When do the charges 2 and −3 bind the state (0,2,1)?

An electron in ℝ³ has H = −½Δ − 2/r_A + 3/r_B in atomic units, with A and B fixed R apart. In ξ = (r_A+r_B)/R and η = (r_B−r_A)/R, that state has axial angular momentum m = 1, no node in ξ and 2 nodes in η. We enclose the critical distance R* beyond which its energy E is negative.

Bounds are rounded outwards (lower ones down, upper ones up). Gaps and percentages come from the printed bounds, and the last table's shares are rounded down.

Far apart it is A's n = 4 parabolic state with n₁ = 0 and n₂ = 2, and E ≈ −1/8 + 3/R + 18/R², whose first two terms cancel at R = 24. By scaling, a level once bound stays so as R grows. At zero energy, 2r_Ar_B·H splits into X = −∂(ξ²−1)∂ + 1/(ξ²−1) + Rξ and Y = −∂(1−η²)∂ + 1/(1−η²) − 5Rη. The state is bound exactly when X's lowest eigenvalue α and Y's third β have α + β < 0.
Put κ² = 2R and x = κ(ξ−1). Expand in Laguerre functions, f = √x e^(−x/2) Σ cₖLₖ⁽¹⁾(x), whose squared norms go as the binomials C(k+1,1). X is the diagonal κ(2k+2) + κ²/2 + ¼, plus D†D with D = x d/dx + ½, minus 0.5κ/(x+2κ). D†D is a sum of squares, Σ ¼C(k+1,1)[k·cₖ₋₁ − (k+2)cₖ₊₁]². The last term is −1/4 plus more squares, since f²x/(x+2κ) is the minimum of (f−d)² + xd²/(2κ) over a second series d with coefficients dₖ. On series Σ (2l+1)uₗPₗ⁽¹⁾(η) of associated Legendre functions, Y has the form Σ C(l+1,2)[(2l+1)(l²+l−5R)uₗ² + 5R(l+2)(uₗ−uₗ₊₁)²]. Dropping squares lowers every eigenvalue, setting coefficients to zero raises it, and the negative pivots of Gaussian elimination count a form's negative eigenvalues. Forms are shown rounded, but their pivots come from the exact ones.

Take κ = 7.3, so R = 26.645, and drop the squares that reach k ≥ 2 or l ≥ 13. X − 41 leaves a tail ≥ 29.4 and
0.245c₀² + 29.69c₁² + 0.25(2c₁)² + 0.25(c₀ − d₀)² + 0.5(c₁ − d₁)² + 0.03425(d₀ − d₁)²,
with the pivots 0.284 (d₀), 0.275 (c₀), 0.527 (d₁), 30.7 (c₁), so α ≥ 41. Y + 41 leaves a tail ≥ 89.7 and this matrix:
l | diagonal | to l+1 | pivot
1 | 129 | −399.7 | 129
2 | 705 | −1599 | −533
3 | 2226 | −3997 | 7019
4 | 5490 | −7994 | 3214
5 | 11715 | −13989 | −8165
6 | 22659 | −22382 | 46624
7 | 40740 | −33573 | 29996
8 | 69156 | −47961 | 31580
9 | 112005 | −65946 | 39165
10 | 174405 | −87929 | 63364
11 | 262614 | −114307 | 140598
12 | 238668 | – | 145736
With 2 negative pivots, β ≥ −41, so R* ≥ 26.645.

Take κ = 7.5, so R = 28.125, and zero the coefficients with k ≥ 2 or l ≥ 13. X − 44 leaves the form
−0.875c₀² + 28.25c₁² + 0.25(2c₁)² + 0.5c₀² + 0.75(2c₁)² + 0.25(c₀ − d₀)² + 0.5(c₁ − d₁)² + 0.03333(d₀ − d₁)² + 0.1d₁²,
with the pivots 0.283 (d₀), −0.346 (c₀), 0.632 (d₁), 32.4 (c₁), so α < 44. Y + 44 leaves this matrix:
l | diagonal | to l+1 | pivot
1 | 138 | −421.9 | 138
2 | 750 | −1688 | −540
3 | 2352 | −4219 | 7628
4 | 5760 | −8438 | 3427
5 | 12210 | −14766 | −8564
6 | 23478 | −23625 | 48935
7 | 42000 | −35438 | 30594
8 | 70992 | −50625 | 29945
9 | 114570 | −69609 | 28982
10 | 177870 | −92813 | 10682
11 | 267168 | −120656 | −539249
12 | 390000 | – | 416997
With 3 negative pivots, β < −44, so R* < 28.125.

With R tuned, longer cuts close in on R*:
Laguerre terms | Legendre terms | R* ≥ | R* < | gap/R* | time
2 | 4 | 11.8 | none | – | 6 ms
2 | 6 | 16 | 4488 | 16215% | 6 ms
2 | 8 | 22.9 | 34.5 | 42% | 6 ms
2 | 10 | 26.0 | 28.1 | 7.6% | 6 ms
2 | 12 | 27.28 | 27.61 | 1.2% | 6 ms
3 | 14 | 27.5777 | 27.5795 | 0.0065% | 9 ms
4 | 16 | 27.5782 | 27.5794 | 0.0044% | 10 ms
6 | 16 | 27.579310 | 27.579322 | 4.4×10⁻⁵% | 10 ms
The estimate 24 was 13% too small.

Past 27.6, separation at E < 0 encloses the energy:
R | E | share of −1/8, at least | large-R series
30 | [−0.00983, −0.00982] | 7.8% | −0.00500
36 | [−0.0297, −0.0296] | 23% | −0.0278
44 | [−0.0482, −0.0481] | 38% | −0.0475
55 | [−0.0647, −0.0646] | 51% | −0.0645
83 | [−0.0863, −0.0862] | 68% | −0.0862
140 | [−0.103, −0.102] | 81% | −0.103